Ground-state phase diagram of the 4-state Potts model on the triangles-in-kagome lattice

The infinite triangles-in-kagome lattice has sites (2,0), (0,2), (2,2) of type A and (−1,−1), (2,−1), (1,1), (2,1), (−1,2), (1,2) of type B, repeated with periods (4,0) and (0,4), with metric R² = x² + xy + y². Each site has one of 4 colours s, and H = Σ J δ(sᵢ, sⱼ), counting each pair once, with couplings labelled by symmetry class.

class | R² | example | pairs per site
1 | 1 | (2,0) to (1,1), A–B | 4/3
1′ | 1 | (1,1) to (2,1), B–B | 2/3
2 | 3 | (2,0) to (1,2), A–B | 2/3

Bound the ground-state energy per site, E₀, for all real J₁, J₁′ and J₂.

With spatial averages P = ⟨δ(sᵢ, sⱼ)⟩, the energy per site is E = (4/3)J₁P₁ + (2/3)J₁′P₁′ + (2/3)J₂P₂. An inequality that holds in every state of a small cluster can be averaged over all the cluster's symmetry images. That makes it a linear constraint on these moments in any configuration, periodic or not. Below, a, b, c, … are the values on a cluster's sites, in order, and brackets give the classes of their pairs.

On the equilateral triangle a (2,0), b (1,1), c (2,1) [ab, ac in class 1; bc in 1′], weights −1, 1, 1 give ⟨Σ N²⟩ = 3 − 4P₁ + 2P₁′ ≥ 1, or L₁ = 1 − 2P₁ + P₁′ ≥ 0. Here N is the total weight of the sites of one colour, and 4 integers with a given sum have the least Σ N² when as equal as possible.
On the triangle a (2,0), b (1,1), c (1,2) [ab in 1; bc in 1′; ac in 2], weights 1, −1, 1 give ⟨Σ N²⟩ = 3 − 2P₁ − 2P₁′ + 2P₂ ≥ 1, or L₂ = 1 − P₁ − P₁′ + P₂ ≥ 0.
On the sites of L₂, weights −1, 1, 1 give ⟨Σ N²⟩ = 3 − 2P₁ + 2P₁′ − 2P₂ ≥ 1, or L₃ = 1 − P₁ + P₁′ − P₂ ≥ 0.
On the sites of L₂, weights 1, 1, −1 give ⟨Σ N²⟩ = 3 + 2P₁ − 2P₁′ − 2P₂ ≥ 1, or L₄ = 1 + P₁ − P₁′ − P₂ ≥ 0.
On the rhombus a (2,0), b (1,1), c (2,1), d (1,2) [ab, ac in 1; bc, bd, cd in 1′; ad in 2], weights −1, 1, 1, 1 give ⟨Σ N²⟩ = 4 − 4P₁ + 6P₁′ − 2P₂ ≥ 1+1, or L₅ = 1 − 2P₁ + 3P₁′ − P₂ ≥ 0.

These, with the obvious P₁ ≥ 0, P₁′ ≥ 0 and P₂ ≥ 0, enclose a polytope with 7 vertices. As E is linear, its least value at a vertex bounds E₀ from below.

vertex | k with Lₖ = 0 | P₁ | P₁′ | P₂ | E
I | 1, 2, 3, 4 | 1 | 1 | 1 | (4J₁ + 2J₁′ + 2J₂)/3
II | 1, 3, 5 | 2/3 | 1/3 | 2/3 | (8J₁ + 2J₁′ + 4J₂)/9
III | 1, 2 | 2/3 | 1/3 | 0 | (8J₁ + 2J₁′)/9
IV | 1, 5 | 1/2 | 0 | 0 | 2J₁/3
V | 2, 4 | 0 | 1 | 0 | 2J₁′/3
VI | 3, 4, 5 | 0 | 0 | 1 | 2J₂/3
VII | – | 0 | 0 | 0 | 0

Periodic structures realize these:
I: colour 1 everywhere.
II: colour 1 at (3,3); colour 2 at (2,1); otherwise colour 3, with periods (4,0), (0,4) (9-site cell).
III: colour 1 where x ≡ 2 mod 4; otherwise colour 2 (9-site cell).
IV: colour 1 at (3,3); colour 2 at (1,2); colour 3 at (1,1), (0,2), (3,2); otherwise colour 4, with periods (4,0), (0,4) (9-site cell).
V: colour 1 at (0,2); colour 2 at (2,0), (2,2); otherwise colour 3, with periods (4,0), (0,4) (9-site cell).
VI: colour 1 at (2,1), (0,2), (2,3); colour 2 at (1,1), (2,2), (3,3); otherwise colour 3, with periods (4,0), (0,4) (9-site cell).
VII: colour 1 at (2,1), (3,2); colour 2 at (1,2), (2,3); colour 3 at (1,1), (3,3); otherwise colour 4, with periods (4,0), (0,4) (9-site cell).

As all 7 are realized, the bound is always exact. A realized vertex is a ground state wherever no adjacent vertex (in brackets) is lower:
I: 2J₁ + 2J₁′ + J₂ ≤ 0 (II), 2J₁ + 2J₁′ + 3J₂ ≤ 0 (III), 2J₁ + J₂ ≤ 0 (V), 2J₁ + J₁′ ≤ 0 (VI).
II: 2J₁ + 2J₁′ + J₂ ≥ 0 (I), J₁ + J₁′ + 2J₂ ≤ 0 (IV), J₂ ≥ 4J₁ + J₁′ (VI).
III: 2J₁ + 2J₁′ + 3J₂ ≥ 0 (I), J₁ + J₁′ ≤ 0 (IV), J₁′ ≥ 2J₁ (V).
IV: J₁ + J₁′ + 2J₂ ≥ 0 (II), J₁ + J₁′ ≥ 0 (III), J₂ ≥ J₁ (VI), J₁ ≤ 0 (VII).
V: 2J₁ + J₂ ≥ 0 (I), 2J₁ ≥ J₁′ (III), J₂ ≥ J₁′ (VI), J₁′ ≤ 0 (VII).
VI: 2J₁ + J₁′ ≥ 0 (I), 4J₁ + J₁′ ≥ J₂ (II), J₁ ≥ J₂ (IV), J₁′ ≥ J₂ (V), J₂ ≤ 0 (VII).
VII: J₁ ≥ 0 (IV), J₁′ ≥ 0 (V), J₂ ≥ 0 (VI).

The last table starts from the box in which each moment has its own range, and admits the Lₖ by cluster size. It counts the region's vertices and those that a structure realizes. The searches whose results were kept took under 0.01 s, with candidate clusters and inequalities already listed.

inequalities | vertices | realized | relative volume
none | 8 | 4 | 2.40
up to 3 sites | 7 | 6 | 1.03
up to 4 sites | 7 | 7 | 1.00